Ca¹⁸⁺: a lower bound from the local energy, built term by term

Electrons 1 and 2 move around a fixed nucleus of charge 20. Their distances from it are a and b, and from each other u, and ∇ acts on the coordinates of both. E is the ground-state energy. In units of 1/20 bohr and 400 hartree
  H = −∇²/2 + V, with V = −1/a − 1/b + 1/(20u).
A large variational calculation gives E ≈ −0.969143 (computed), and the continuum starts at −0.5. The task is to prove a lower bound without a basis set.

Use Hylleraas's coordinates s = a + b, t = a − b and u. Let p = ab, and let c = (a² + b² − u²)/(2ab) be the cosine of the angle at the nucleus. So V = 1/(20u) − s/p, and the configurations are |t| ≤ u ≤ s. The lowest state is unique and has no nodes, so it is a function of s, t and u that is even in t. With Δ = ∇²,
  |∇s|² = 2, |∇t|² = 2, |∇u|² = 2, ∇s·∇t = 0, ∇s·∇u = s(1 − c)/u, ∇t·∇u = t(1 + c)/u, Δs = 2s/p, Δt = −2t/p, Δu = 4/u.

The local energy of φ = exp(−S) is
  W = Hφ/φ = V + ΔS/2 − |∇S|²/2.
For any state ψ of this form, integration by parts gives ⟨ψ|H − W|ψ⟩ = ∫|∇ψ − ψ∇φ/φ|²/2 ≥ 0, so E ≥ inf W (Barta's inequality). Here S must be finite inside the region. It may have cusps, but no kink across a surface, which would add a delta function to W. W is concave in the coefficients of S, so optimizing them is a convex problem with one constraint for each configuration, and only a few constraints are active. Adding a multiple of f to S changes W at the rate Δf/2 − ∇S·∇f. It can raise the best bound by at most its coefficient times the sum of these rates, weighted by the active constraints' Lagrange multipliers. Limits are for ε → 0⁺. Where W diverges, the constraint is that its leading coefficient is not negative, and the rates are those of that coefficient. The rates use the printed coefficients. Multipliers and optimized values are only computed. The multipliers add up to 1, apart from those where W diverges, and negligible ones are left out. “Proved” means that W ≥ the bound, with its denominators cleared, was verified rigorously for all configurations by Bernstein subdivision. Proved bounds are rounded down, and the gaps and their percentages come from the bounds and E as printed.

Start with S = αs + βu, for which
  W = (40β + 1)/(20u) − α² − β² − αβs(1 − c)/u + (α − 1)s/p.
With β = 0 and α = 1, E ≥ −1 is proved, which leaves a gap of 0.031 to the computed E.
At the optimum, the active constraints are:
  (1) s = 2/ε, t = 1/ε, u = 1/ε (both far away, in line on the same side of the nucleus): W → −α² − β², multiplier 1
  (2) s = 2 + ε, t = 2, u = 2 (electron 2 at the nucleus, in line on the same side of the nucleus): εW → 2α − 2, multiplier 1

Each new term comes from a scan of simple ones, with constants sized from the variational wave function. Every candidate in turn is added, with all the coefficients roughly optimized, and one is picked by how much of the gap it closes, with a penalty for a long Δf. The other candidates shown are sampled afterwards, favouring those that gain, but leaving out any that beat it or nearly tie. Pairs of the candidates shown are tried too, though some may be skipped. A pair is kept only if it looks clearly better than those tried that include the term picked and have no tiny coefficient. The search also tries dropping a term that it added earlier, or changing any constant in it. These tries are reported only when they are adopted.

Round 1. About 45 candidates are tried for a term γf, including these:
  f = t²/(1 + u), Δf = 4/(1 + u) − 4t²/(p(1 + u)) − 4t²(2 + c)/(u(1 + u)²) + 4t²/(1 + u)³.
  f = ln(2 + t²), Δf = 4/(2 + t²) − 4t²/(p(2 + t²)) − 8t²/(2 + t²)².
  f = t²/s, Δf = 4/s + 4t²/s³ − 6t²/(sp).
  f = t²/u, Δf = −4t²(1 + c)/u³ + 4/u − 4t²/(up).
With all the coefficients optimized again:
  f | rates at (1), (2) | weighted sum | best γ | bound
  t²/(1 + u) | 0, −2.7 | −2.7 | no gain (meaning under about 1% of what is left to gain)
  ln(2 + t²) | 0, −1.3 | −1.3 | no gain
  t²/s | 0.5, −6 | −5.5 | −0.0036 | −0.987
  t²/u | 0, −4 | −4 | −0.0042 | −0.983
Keep t²/u, so that S = αs + βu + γt²/u.
With γ = −0.0042, β = −0.004 and α = 0.9916, E ≥ −0.9838 is proved, which leaves a gap of 0.015.
At the optimum, the active constraints are:
  (1) s = 2/ε, t = 1/ε, u = 1/ε (both far away, in line on the same side of the nucleus): W → −α² − β² − 2βγ − γ², multiplier 0.66
  (2) s = 1/ε + 2, t = 1/ε, u = 1/ε + 2 (electron 1 far away, in line on opposite sides of the nucleus): W → −α² − 2αβ + 2αγ − β² + 2βγ − 5γ² + α − 2γ − 1, multiplier 0.34
  (3) s = ε, t = 0, u = ε (both at the nucleus, in line on opposite sides of the nucleus): εW → 4α + 2β + 2γ − 3.95, multiplier 0.33
  (4) s = 2 + ε, t = 2, u = 2 (electron 2 at the nucleus, in line on the same side of the nucleus): εW → 2α − 4γ − 2, multiplier 0.17
Constraint (2) lies on s = 1/ε + ℓ, t = 1/ε, u = 1/ε + ℓ for some ℓ, where
  W → 2(α − 2γ − 1)/ℓ − 4γ² − (α + β − γ)².

Round 2. About 45 candidates are tried for a term δf, including these:
  f = ln(3 + s), Δf = 2s/(p(3 + s)) − 2/(3 + s)².
  f = u²/(1 + s)², Δf = 12/(1 + s)² − 8s(1 − c)/(1 + s)³ − 4su²/(p(1 + s)³) + 12u²/(1 + s)⁴.
  f = u²/(5 + u), Δf = 12/(5 + u) − 12u/(5 + u)² + 4u²/(5 + u)³.
  f = u²/(10 + s)³, Δf = 12/(10 + s)³ − 12s(1 − c)/(10 + s)⁴ − 6su²/(p(10 + s)⁴) + 24u²/(10 + s)⁵.
  f = su²/(30 + s² + t²).
  f = t²/(2 + u²), Δf = 4/(2 + u²) − 4t²/(p(2 + u²)) − 4t²(5 + 2c)/(2 + u²)² + 16t²u²/(2 + u²)³.
With all the coefficients optimized again:
  f | rates at (1), (2), (3), (4) | weighted sum | best δ | bound
  ln(3 + s) | 0, 0, 1.3, 0.4 | 0.50 | 0.032 | −0.9753
  u²/(1 + s)² | 0, 0, 0, −0.59 | −0.10 | no gain
  u²/(5 + u) | 0.016, −2.0, 0, 0 | −0.67 | −0.0049 | −0.9815
  u²/(10 + s)³ | 0, 0, 0, −0.0012 | −0.00020 | no gain
  su²/(30 + s² + t²) | 0.25, −1.5, 0, 0.21 | −0.31 | −0.0046 | −0.9829
  t²/(2 + u²) | 0, 0, 0, −1.3 | −0.22 | no gain
Keep ln(3 + s), so that S = αs + βu + γt²/u + δ ln(3 + s).
With δ = 0.032, γ = −0.0064, β = −0.008 and α = 0.9873, E ≥ −0.9756 is proved, which leaves a gap of 0.0065.
At the optimum, the active constraints are:
  (1) s = 1.7, t = 0, u = 1.35 (105° apart as seen from the nucleus): multiplier 0.63
  (2) s = 25, t = 20, u = 20 (in line on the same side of the nucleus): multiplier 0.37
  (3) s = 1/ε + ε, t = 1/ε, u = 1/ε (electron 2 at the nucleus, electron 1 far away, in line on the same side of the nucleus): εW → 2α − 4γ − 2, multiplier 0.16
Constraint (1) lies on t = 0, where
  W = −β²(s² − u²)/s² + 4(α − 1)/s + (40β + 40γ + 1)/(20u) + 4δ/(s(3 + s)) − δ/(3 + s)² − (α + βu/s + δ/(3 + s))².

Round 3. About 40 candidates are tried for a term ηf, including these:
  f = t²/(2 + u), Δf = 4/(2 + u) − 4t²/(p(2 + u)) − 4t²(2 + c)/(u(2 + u)²) + 4t²/(2 + u)³.
  f = t²/(1 + u).
  f = ln(20 + u²), Δf = 12/(20 + u²) − 8u²/(20 + u²)².
  f = u²/(2 + u), Δf = 12/(2 + u) − 12u/(2 + u)² + 4u²/(2 + u)³.
With all the coefficients optimized again:
  f | rates at (1), (2), (3) | weighted sum | best η | bound
  t²/(2 + u) | 0.60, −0.70, −4 | −0.52 | −0.0071 | −0.9730
  t²/(1 + u) | 0.85, −0.74, −4 | −0.38 | −0.0063 | −0.9732
  ln(20 + u²) | 0.066, 0.0080, 0 | 0.045 | 0.019 | −0.9746
  u²/(2 + u) | 0.16, 0.13, 0 | 0.15 | 0.0077 | −0.9745
Keep t²/(2 + u), so that S = αs + βu + γt²/u + δ ln(3 + s) + ηt²/(2 + u).
With η = −0.007, δ = 0.032, γ = −0.0017, β = −0.01 and α = 0.986, E ≥ −0.9732 is proved, which leaves a gap of 0.0041.
At the optimum, the active constraints are:
  (1) s = 3.61, t = 1.82, u = 2.41 (61° apart as seen from the nucleus): multiplier 0.68
  (2) s = 1.44, t = 0, u = 1.28 (125° apart as seen from the nucleus): multiplier 0.32
  (3) s = ε + ε², t = ε, u = ε (both at the nucleus, in line on the same side of the nucleus): ε²W → 2α − 4γ + 2δ/3 − 2, multiplier 0.035

Round 4. About 40 candidates are tried for a term ζf, including these:
  f = t²u/(1 + s)³, Δf = 4t²(2 + c)/(u(1 + s)³) + 4u/(1 + s)³ − 4t²u/(p(1 + s)³) + 6st²(c − 1)/(u(1 + s)⁴) − 6st²u/(p(1 + s)⁴) + 24t²u/(1 + s)⁵.
  f = ln(20 + u²).
  f = u²/s, Δf = 4(2 + c)/s + 4u²/s³ − 2u²/(sp).
  f = u/(3 + s), Δf = 4/(u(3 + s)) − 2s(1 − c)/(u(3 + s)²) − 2su/(p(3 + s)²) + 4u/(3 + s)³.
  f = t²/s.
  f = u²/(10 + s)³.
  f = 1/(5 + s + u), Δf = −4/(u(5 + s + u)²) − 2s/(p(5 + s + u)²) + 8/(5 + s + u)³ + 4s(1 − c)/(u(5 + s + u)³).
With all the coefficients optimized again:
  f | rates at (1), (2), (3) | weighted sum | best ζ | bound
  t²u/(1 + s)³ | 0.084, 0.18, 0 | 0.11 | 0.0051 | −0.9727
  ln(20 + u²) | 0.060, 0.057, 0 | 0.059 | 0.043 | −0.9712
  u²/s | 0.86, −0.67, −2 | 0.30 | 0.00098 | −0.9729
  u/(3 + s) | 0.040, −0.15, 0 | −0.021 | −0.018 | −0.9728
  t²/s | 0.090, 1.4, −6 | 0.30 | 0.0010 | −0.9728
  u²/(10 + s)³ | 0.0010, 0.000094, 0 | 0.00071 | 2.9 | −0.9716
  1/(5 + s + u) | 0.0074, 0.0059, −0.08 | 0.0041 | 0.10 | −0.9727
Keep ln(20 + u²), so that S = αs + βu + γt²/u + δ ln(3 + s) + ηt²/(2 + u) + ζ ln(20 + u²).
With ζ = 0.043, η = −0.01, δ = 0.05, γ = −0.0008, β = −0.0177 and α = 0.9819, E ≥ −0.9713 is proved, which leaves a gap of 0.0022.
At the optimum, the active constraints are:
  (1) s = 4.1, t = 2.22, u = 3.38 (95° apart as seen from the nucleus): multiplier 0.57
  (2) s = 1.73, t = 0.61, u = 1.07 (66° apart as seen from the nucleus): multiplier 0.43
  (3) s = ε + ε², t = ε, u = ε (both at the nucleus, in line on the same side of the nucleus): ε²W → 2α − 4γ + 2δ/3 − 2, multiplier 0.027

Round 5. About 35 candidates are tried for a term κf, including these:
  f = t²/(1 + s), Δf = 4/(1 + s) − 4t²/(p(1 + s)) − 2st²/(p(1 + s)²) + 4t²/(1 + s)³.
  f = u/(3 + s).
  f = ln(5 + t²), Δf = 4/(5 + t²) − 4t²/(p(5 + t²)) − 8t²/(5 + t²)².
  f = u²/(3 + s)², Δf = 12/(3 + s)² − 8s(1 − c)/(3 + s)³ − 4su²/(p(3 + s)³) + 12u²/(3 + s)⁴.
  f = t²/(5 + u), Δf = 4/(5 + u) − 4t²/(p(5 + u)) − 4t²(2 + c)/(u(5 + u)²) + 4t²/(5 + u)³.
With all the coefficients optimized again:
  f | rates at (1), (2), (3) | weighted sum | best κ | bound
  t²/(1 + s) | −0.053, 0.33, 0 | 0.11 | 0.0041 | −0.97082
  u/(3 + s) | −0.067, 0.15, 0 | 0.026 | 0.024 | −0.97071
  ln(5 + t²) | −0.32, 0.11, 0 | −0.14 | −0.0026 | −0.97096
  u²/(3 + s)² | −0.040, 0.14, 0 | 0.037 | 0.020 | −0.97060
  t²/(5 + u) | −0.117, 0.113, 0 | −0.018 | −0.019 | −0.97108
Keep u²/(3 + s)², so that S = αs + βu + γt²/u + δ ln(3 + s) + ηt²/(2 + u) + ζ ln(20 + u²) + κu²/(3 + s)².
With κ = 0.02, ζ = 0.034, η = −0.009, δ = 0.04, γ = −0.00106, β = −0.01926 and α = 0.98455, E ≥ −0.97063 is proved, which leaves a gap of 0.0015.

In all, S = 0.98455s − 0.01926u − 0.00106t²/u + 0.04 ln(3 + s) − 0.009t²/(2 + u) + 0.034 ln(20 + u²) + 0.02u²/(3 + s)²
gives E ≥ −0.97063. The gap is 4.8% of the first one, and 0.32% of the binding energy. Optimized, all the terms give −0.97060, and leaving out one that was added earlier would give:
  without t²/u: −0.9712
  without ln(3 + s): −0.9835
  without t²/(2 + u): −0.9741
  without ln(20 + u²): −0.9726